Anticommuting sets for a compass model on an infinite strip of fused hexagons

Each site has a spin ½ with Pauli matrices X, Y, Z, and a string is a product of these. H is the sum of h over all shifts of the site numbers by multiples of 4. Enclose the ground-state energy per cell, e₀, for
  (a) h = −2X₁X₂ + 3Y₁Y₃ + 3Z₂Z₄ − Z₃Z₅ − Y₄Y₆
  (b) h = Z₁Z₂ + Y₁Y₃ + Y₂Y₄ + X₃X₅ + X₄X₆
  (c) h = 2Z₁Z₂ + Y₁Y₃ + 2X₂X₄ + 2X₃X₅ + 2Y₄Y₆

Bounds are rounded outwards (lower ones down, upper ones up). Percentages come from the rounded numbers as printed.

(a) Giving each term its own lowest eigenvalue, e₀ ≥ −10. After averaging the state over shifts, a string and its shifts have the same mean. These terms anticommute:
  X₁X₂ with Y₁Y₃, Z₂Z₄
  Y₁Y₃ with Z₃Z₅
  Z₂Z₄ with Y₄Y₆
  Z₃Z₅ with X₅X₆, Y₅Y₇
  Y₄Y₆ with X₅X₆, Z₆Z₈
A sum Σ aP of mutually anticommuting strings squares to Σ a², so it is at least −√(Σ a²). Splitting the terms into such groups,
  3Y₁Y₃ − Z₃Z₅ ≥ −√(9 + 1) = −√10
  −2X₅X₆ − Y₄Y₆ + 3Z₆Z₈ ≥ −√(4 + 1 + 9) = −√14
and e₀ ≥ −√10 − √14 ≥ −6.9040.

Putting a = ⟨P⟩ gives Σ⟨P⟩² ≤ 1 on any such set. These inequalities can be added with weights, even where the sets overlap. The weighted sets
  1 × {Z₃Z₅, X₅X₆, Y₅Y₇}
  1 × {Y₄Y₆, X₅X₆, Z₆Z₈}
add up to 2⟨X₁X₂⟩² + ⟨Y₁Y₃⟩² + ⟨Z₂Z₄⟩² + ⟨Z₃Z₅⟩² + ⟨Y₄Y₆⟩² ≤ 2. By Cauchy–Schwarz, with each squared coupling divided by its coefficient in that sum,
  ⟨h⟩² ≤ 2·(4/2 + 9 + 9 + 1 + 1) = 44,
so e₀ ≥ −2√11 ≥ −6.6333.

For an upper bound, start from the uniform mixture with Y₁Y₃ = Z₂Z₄ = −1, repeated every four sites. With c = cos θ and s = sin θ, U = exp(iθG/2) has U†PU = cP + i·sPG if P anticommutes with G. Apply U, with all its repeats, for
  G = X₁Y₂Z₄, c₁ = 24/25, s₁ = 7/25
Only products of the fixed strings have nonzero means in the starting state, so ⟨X₁X₂⟩ = s₁ = 7/25, ⟨Y₁Y₃⟩ = ⟨Z₂Z₄⟩ = −c₁ = −24/25, ⟨Z₃Z₅⟩ = ⟨Y₄Y₆⟩ = 0. This gives ⟨h⟩ = −2·(7/25) + 3·(−24/25) + 3·(−24/25) = −6.32.

Hence −6.6333 ≤ e₀ ≤ −6.32, a gap of 5.0% of the trial energy's depth below the spectrum's mean (at 0). A ring of 12 sites gives −6.520 (uncertified).

(b) Term by term, e₀ ≥ −5. These terms anticommute:
  Z₁Z₂ with Y₁Y₃, Y₂Y₄
  Y₁Y₃ with X₃X₅
  Y₂Y₄ with X₄X₆
  X₃X₅ with Z₅Z₆, Y₅Y₇
  X₄X₆ with Z₅Z₆, Y₆Y₈
Grouping the terms,
  Y₁Y₃ + X₃X₅ ≥ −√(1 + 1) = −√2
  X₄X₆ + Z₅Z₆ + Y₆Y₈ ≥ −√(1 + 1 + 1) = −√3
and e₀ ≥ −√2 − √3 ≥ −3.1463.

The weighted sets
  1 × {X₃X₅, Z₅Z₆, Y₅Y₇}
  1 × {X₄X₆, Z₅Z₆, Y₆Y₈}
add up to 2⟨Z₁Z₂⟩² + ⟨Y₁Y₃⟩² + ⟨Y₂Y₄⟩² + ⟨X₃X₅⟩² + ⟨X₄X₆⟩² ≤ 2. By Cauchy–Schwarz,
  ⟨h⟩² ≤ 2·(1/2 + 1 + 1 + 1 + 1) = 9,
so e₀ ≥ −3.

For an upper bound, take these blocks side by side (unnormalized, with Z = 1 on ↑), repeated every eight sites:
  3|↑↑⟩ + 4|↑↓⟩ − 3|↓↑⟩ − |↓↓⟩ on sites 1 and 3, with ⟨X₁⟩ = −26/35, ⟨Z₁⟩ = 3/7, ⟨X₃⟩ = 6/7, ⟨Y₁Y₃⟩ = −18/35
  (1 − i)|↑↑↑⟩ + (2 − 2i)|↑↑↓⟩ + 3|↑↓↑⟩ + 4|↑↓↓⟩ + (−3 + 3i)|↓↑↑⟩ + (−2 + 2i)|↓↑↓⟩ − 3|↓↓↑⟩ − |↓↓↓⟩ on sites 5, 6 and 7, with ⟨X₅⟩ = −54/71, ⟨X₆⟩ = ⟨Y₆⟩ = 44/71, ⟨X₇⟩ = 62/71, ⟨Y₅Y₇⟩ = −34/71, ⟨Z₅Z₆⟩ = −31/71
  (1 + i)|↑↑↑⟩ + (−1 + i)|↑↑↓⟩ − 3i|↑↓↑⟩ + 3i|↑↓↓⟩ + (1 + i)|↓↑↑⟩ + (1 − i)|↓↑↓⟩ − 3|↓↓↑⟩ + 3|↓↓↓⟩ on sites 8, 10 and 12, with ⟨Y₈⟩ = ⟨X₁₂⟩ = −9/11, ⟨Z₁₀⟩ = −7/11, ⟨X₈X₁₀⟩ = ⟨Y₁₀Y₁₂⟩ = −6/11
A term's mean is the product of its parts' means in the blocks. The terms of h and of its shift by 4 give e₀ ≤ [(3/7)·(−7/11) − 18/35 − 6/11 + (6/7)·(−54/71) + (−9/11)·(44/71) − 31/71 − 34/71 + (44/71)·(−9/11) + (62/71)·(−26/35) − 6/11]/2 ≤ −2.5540.

Hence −3 ≤ e₀ ≤ −2.5540, a gap of 17% of the trial energy's depth below the spectrum's mean (at 0). A ring of 12 sites gives −2.865.

(c) Term by term, e₀ ≥ −9. These terms anticommute:
  Z₁Z₂ with Y₁Y₃, X₂X₄
  Y₁Y₃ with X₃X₅
  X₂X₄ with Y₄Y₆
  X₃X₅ with Z₅Z₆, Y₅Y₇
  Y₄Y₆ with Z₅Z₆, X₆X₈
Grouping the terms,
  Y₁Y₃ + 2X₃X₅ ≥ −√(1 + 4) = −√5
  2Z₅Z₆ + 2Y₄Y₆ + 2X₆X₈ ≥ −√(4 + 4 + 4) = −2√3
and e₀ ≥ −2√3 − √5 ≥ −5.7002.

The weighted sets
  4 × {X₃X₅, Z₅Z₆, Y₅Y₇}
  5 × {Y₄Y₆, Z₅Z₆, X₆X₈}
add up to 9⟨Z₁Z₂⟩² + 4⟨Y₁Y₃⟩² + 5⟨X₂X₄⟩² + 4⟨X₃X₅⟩² + 5⟨Y₄Y₆⟩² ≤ 9. By Cauchy–Schwarz,
  ⟨h⟩² ≤ 9·(4/9 + 1/4 + 4/5 + 4/4 + 4/5) = 593/20,
so e₀ ≥ −5.4452.

For an upper bound, start from the uniform mixture with X₂X₄ = X₃X₅ = X₆X₈ = X₇X₉ = −1, repeated every eight sites. Apply U, with all its repeats, in turn for
  G = X₃Y₅Z₆, c₁ = 15/17, s₁ = 8/17
  G = Y₈Z₁₀X₁₂, c₂ = 15/17, s₂ = −8/17
  G = X₇Y₉Z₁₀, c₃ = 12/13, s₃ = 5/13
Then ⟨Z₁Z₂⟩ = −s₃ = −5/13, ⟨Y₁Y₃⟩ = ⟨Y₄Y₆⟩ = ⟨Y₅Y₇⟩ = 0, ⟨X₂X₄⟩ = −c₂c₃ = −180/221, ⟨X₃X₅⟩ = −c₁ = −15/17, ⟨Z₅Z₆⟩ = −s₁ = −8/17, ⟨X₆X₈⟩ = −c₁c₂ = −225/289, ⟨X₇X₉⟩ = −c₃ = −12/13, ⟨Y₈Y₁₀⟩ = s₂c₃ = −96/221. The terms of h and of its shift by 4 give e₀ ≤ [2·(−5/13) + 2·(−180/221) + 2·(−15/17) + 2·(−8/17) + 2·(−225/289) + 2·(−12/13) + 2·(−96/221)]/2 ≤ −4.6880.

Hence −5.4452 ≤ e₀ ≤ −4.6880, a gap of 16% of the trial energy's depth below the spectrum's mean (at 0). A ring of 12 sites gives −5.249.